Spectral gap of wires joined as a Möbius ladder

The wires are AB, AE, AH, BC, BF, DH, EF, FG, GH of length 2; CD, CG, DE of length 3. The Hamiltonian is −d²/dx², with ψ continuous and outgoing slopes that add up to zero at each vertex, so λ₁ = 0. Bound the gap λ₂. How far does it rise when two vertices are merged?

Bounds are rounded outwards (lower ones down, upper ones up). Percentages and ratios come from the printed bounds.

No single cut disconnects the graph, so rearrangement compares it with a ring of the same length 27: λ₂ ≥ 4π²/729 ≥ 0.0541.

From above, take ψ linear on each wire, with A = −7, B = 2, C = 11, D = −2, E = −10, F = −1, G = 6, H = −2.

wire | ℓ | ∫ψ′² | ∫ψ | ∫ψ²
AB | 2 | 81/2 | −5 | 26
AE | 2 | 9/2 | −17 | 146
AH | 2 | 25/2 | −9 | 134/3
BC | 2 | 81/2 | 13 | 98
BF | 2 | 9/2 | 1 | 2
CD | 3 | 169/3 | 27/2 | 103
CG | 3 | 25/3 | 51/2 | 223
DE | 3 | 64/3 | −18 | 124
DH | 2 | 0 | −4 | 8
EF | 2 | 81/2 | −11 | 74
FG | 2 | 49/2 | 5 | 62/3
GH | 2 | 32 | 4 | 56/3
all | 27 | 571/2 | −2 | 888

With its mean removed, λ₂ ≤ (571/2)/(888 − (−2)²/27) = 15417/47944 ≤ 0.3216.

On all such functions, ∫ψ′² − 0.3∫ψ² has the diagonal (0.9, 0.9, 0.3667, 0.3667, 0.6333, 0.9, 0.6333, 0.9) and the off-diagonals −0.6 for ℓ = 2 and −0.4833 for ℓ = 3. Of its pivots 0.900, 0.500, −0.353, 1.03, 0.536, 0.570, 0.314, 0.508, one is negative, so these functions' gap exceeds 0.3. The rest of a general ψ vanishes at the vertices, adds its energy without a cross term, and costs at least π²/9. By Cauchy–Schwarz, 1/λ₂ ≤ 1/0.3 + 9/π², so λ₂ ≥ 0.2355. Dividing the wires into equal elements, the same two arguments give:

length | nodes | lower | upper | width/upper | time
1 | 23 | 0.2737 | 0.2816 | 2.8% | 2 ms
1/2 | 50 | 0.2748 | 0.2768 | 0.72% | 5 ms
1/4 | 104 | 0.27513 | 0.27562 | 0.18% | 8 ms
1/8 | 212 | 0.27519 | 0.27532 | 0.047% | 30 ms

On a wire of length ℓ, a solution of energy k² is fixed by its end values, which allows an exact count. The number of levels below k² is Σ⌊kℓ/π⌋ plus the number of negative Gaussian pivots of the vertex matrix with diagonal Σ cot kℓ and off-diagonals −1/sin kℓ.

Here every kℓ is below π, so only the pivots count.

k | pivots, A to H | count
0.52461 | 1.72, 0.952, −0.828, 1.78, 0.795, 0.576, 0.087, 0.0016 | 1
0.52462 | 1.72, 0.952, −0.828, 1.78, 0.794, 0.576, 0.087, −0.0051 | 2

The count alone gives 0.275215 ≤ λ₂ ≤ 0.275227, and its lower bound is 5.1 times the first one.

Merging is one constraint, so the new gap lies between λ₂ and λ₃. The same count gives λ₃ ≤ 0.2958, and is repeated for seven of the 28 pairs, starting where the trial ψ differs most.

merged | trial ψ at its vertices | new λ₂ ≥ | new λ₂ ≤ | change of midpoint
C with E | 11, −10 | 0.29481 | 0.29483 | +7.1%
C with D | 11, −2 | 0.28770 | 0.28771 | +4.5%
A with B | −7, 2 | 0.29103 | 0.29104 | +5.7%
D with G | −2, 6 | 0.27973 | 0.27974 | +1.6%
A with F | −7, −1 | 0.28132 | 0.28133 | +2.2%
B with D | 2, −2 | 0.27619 | 0.27620 | +0.35%
B with F | 2, −1 | 0.27869 | 0.27870 | +1.3%

Among these, the largest rise is 7.1%, for C with E.